Consistent marginals for the spin-(½, 1) XXZ two-leg ladder

Each cell n ∈ ℤ has spins aₙ and bₙ of lengths ½ and 1 (ħ = 1), and

H = Σₙ [−(aˣₙaˣₙ₊₁ + aʸₙaʸₙ₊₁) − (bˣₙbˣₙ₊₁ + bʸₙbʸₙ₊₁) − 0.5 (aᶻₙaᶻₙ₊₁ + bᶻₙbᶻₙ₊₁) + 0.5 (aˣₙbˣₙ + aʸₙbʸₙ) + 0.25 aᶻₙbᶻₙ].

Bound the ground-state energy per cell, e, by requiring a cluster's density matrix to look translation invariant.

Gaps and percentages come from the printed, rounded numbers, unless stated otherwise.

On the consecutive sites b₁, a₂, b₂, a₃, b₃ (written b₁…b₃), sharing each term equally among its copies gives

K = −(aˣ₂aˣ₃ + aʸ₂aʸ₃) − (1/2) (bˣ₁bˣ₂ + bʸ₁bʸ₂ + bˣ₂bˣ₃ + bʸ₂bʸ₃ + aᶻ₂aᶻ₃) − (1/4) (bᶻ₁bᶻ₂ + bᶻ₂bᶻ₃) + (1/4) (aˣ₂bˣ₂ + aʸ₂bʸ₂ + aˣ₃bˣ₃ + aʸ₃bʸ₃) + (1/8) (aᶻ₂bᶻ₂ + aᶻ₃bᶻ₃),

whose translates add up to H. The lowest sectors of K begin at −1.6765 for total Sᶻ = 0 (26 states), −1.610 for ±1 (22) and −1.401 for ±2 (13). So e ≥ −1.6765 (bounds are verified and rounded outwards). Averaged over translations, the true state has the same reduced density matrix (marginal) on b₁a₂b₂ and b₂a₃b₃, and minimizing ⟨K⟩ under that condition raises the bound to −1.6609. To see what matters, each row below requires one more operator to have the same mean on all its copies in the cluster. Each was picked for its gain and simplicity, from up to 13 tried at that step.

operator | copies' means in the previous optimal density matrix | e ≥ | part of the full gain so far | lost if only this row is dropped (from unrounded values)
(bᶻₙ)²aˣₙ₊₁bˣₙ₊₁ + (bᶻₙ)²aʸₙ₊₁bʸₙ₊₁ | −0.200, −0.259 | −1.6706 | 38% | 6%
bˣₙbˣₙ₊₁ + bʸₙbʸₙ₊₁ | 1.184, 1.148 | −1.6694 | 46% | 2%
bᶻₙaᶻₙ₊₁ | −0.045, −0.020 | −1.6676 | 57% | 21%
(bᶻₙ)² | 0.428, 0.449, 0.460 | −1.6650 | 74% | 4%
bˣₙaˣₙ₊₁ + bʸₙaʸₙ₊₁ | −0.503, −0.513 | −1.6630 | 87% | 4%
aᶻₙbᶻₙ | −0.063, −0.052 | −1.6626 | 89% | 7%
bˣₙaˣₙ₊₁(bᶻₙ₊₁)² + bʸₙaʸₙ₊₁(bᶻₙ₊₁)² | −0.213, −0.220 | −1.6618 | 94% | 5%

The multipliers of these conditions add terms that cancel between translates. Rounded, they give the certificate

K′ = −(aˣ₂aˣ₃ + aʸ₂aʸ₃) − 0.44 (bˣ₁bˣ₂ + bʸ₁bʸ₂) − 0.56 (bˣ₂bˣ₃ + bʸ₂bʸ₃) − 0.5 aᶻ₂aᶻ₃ − 0.25 bᶻ₁bᶻ₂ − 0.25 bᶻ₂bᶻ₃ + 0.25 (aˣ₂bˣ₂ + aʸ₂bʸ₂) + 0.25 (aˣ₃bˣ₃ + aʸ₃bʸ₃) + 0.25 aᶻ₃bᶻ₃ + 0.26 [(bᶻ₁)²aˣ₂bˣ₂ + (bᶻ₁)²aʸ₂bʸ₂] − 0.26 [(bᶻ₂)²aˣ₃bˣ₃ + (bᶻ₂)²aʸ₃bʸ₃] − 0.6 bᶻ₁aᶻ₂ + 0.6 bᶻ₂aᶻ₃ − 0.02 (bᶻ₁)² + 0.1 (bᶻ₂)² − 0.08 (bᶻ₃)² + 0.26 (bˣ₁aˣ₂ + bʸ₁aʸ₂) − 0.26 (bˣ₂aˣ₃ + bʸ₂aʸ₃) + 0.26 [bˣ₁aˣ₂(bᶻ₂)² + bʸ₁aʸ₂(bᶻ₂)²] − 0.26 [bˣ₂aˣ₃(bᶻ₃)² + bʸ₂aʸ₃(bᶻ₃)²].

The lowest sectors of K′ begin at −1.6618 for total Sᶻ = 0, −1.6621 for ±1 and −1.606 for ±2. So e ≥ −1.6621. The last row's −1.6618 uses the multipliers before rounding, and the full −1.6609 uses all the conditions, in separate certificates.

Matrix-product states of bond dimension χ give e ≤ −1.563 (χ = 2), −1.574 (χ = 4), −1.576 (χ = 8) and −1.577 (χ = 16 to 32). The best product state found has −1.5000, so the correlation energy is about 0.0770. The table's three lower bounds impose no condition, equal means for the terms of H, and equal marginals. The gap from the third to −1.577 is given relative to the correlation energy.

best cluster tried of each length | states | no condition | terms of H | marginals | gap | time
a₁…b₂ | 36 | −1.741 | −1.741 | −1.741 | 213% | 0.07 s
b₁…b₃ | 108 | −1.6765 | −1.673 | −1.6609 | 109% | 0.1 s
a₁…b₃ | 216 | −1.640 | −1.634 | −1.633 | 73% | 0.3 s
b₁…b₄ | 648 | −1.627 | −1.618 | −1.616 | 51% | 2 s

Hence −1.616 ≤ e ≤ −1.577. The lower bound comes from the marginals on b₁…b₄, by a separate certificate that is not printed. On b₁…b₄, operators outside H close 5% of the gap left at −1.618.

uncertified mean (a selection) | optimum on 5 spins | on 7 | trial state
aˣₙaˣₙ₊₁ + aʸₙaʸₙ₊₁ | 0.355 | 0.283 | 0.273
bˣₙbˣₙ₊₁ + bʸₙbʸₙ₊₁ | 1.168 | 1.106 | 1.067
aᶻₙaᶻₙ₊₁ | −0.106 | −0.040 | −0.032
bᶻₙbᶻₙ₊₁ | −0.172 | −0.121 | −0.093
aˣₙbˣₙ + aʸₙbʸₙ | −0.527 | −0.571 | −0.564
aᶻₙbᶻₙ | −0.054 | −0.081 | −0.072
(bᶻₙ)²aˣₙ₊₁bˣₙ₊₁ + (bᶻₙ)²aʸₙ₊₁bʸₙ₊₁ | −0.226 | −0.261 | −0.266
bᶻₙaᶻₙ₊₁ | −0.043 | −0.026 | −0.018

The optimum has entropy 0.16 bits on b₁…b₃ but 1.81 on b₁a₂b₂, a drop that no translation-invariant state can have. On b₁…b₄ the drop is 0.83 bits.

With coefficient g on O = aᶻₙbᶻₙ, equal marginals within a₁…b₃ and freshly optimized trial states with χ ≤ 16 give:

g | e ≥ | e ≤ | product state | gap | ⟨O⟩ at the optimum | in the trial state
0.125 | −1.624 | −1.568 | −1.500 | 82% | −0.071 | −0.062
0.25 | −1.633 | −1.577 | −1.5000 | 73% | −0.080 | −0.072
0.375 | −1.644 | −1.586 | −1.500 | 67% | −0.089 | −0.082
0.5 | −1.655 | −1.597 | −1.500 | 60% | −0.098 | −0.092
0.75 | −1.682 | −1.622 | −1.500 | 49% | −0.116 | −0.112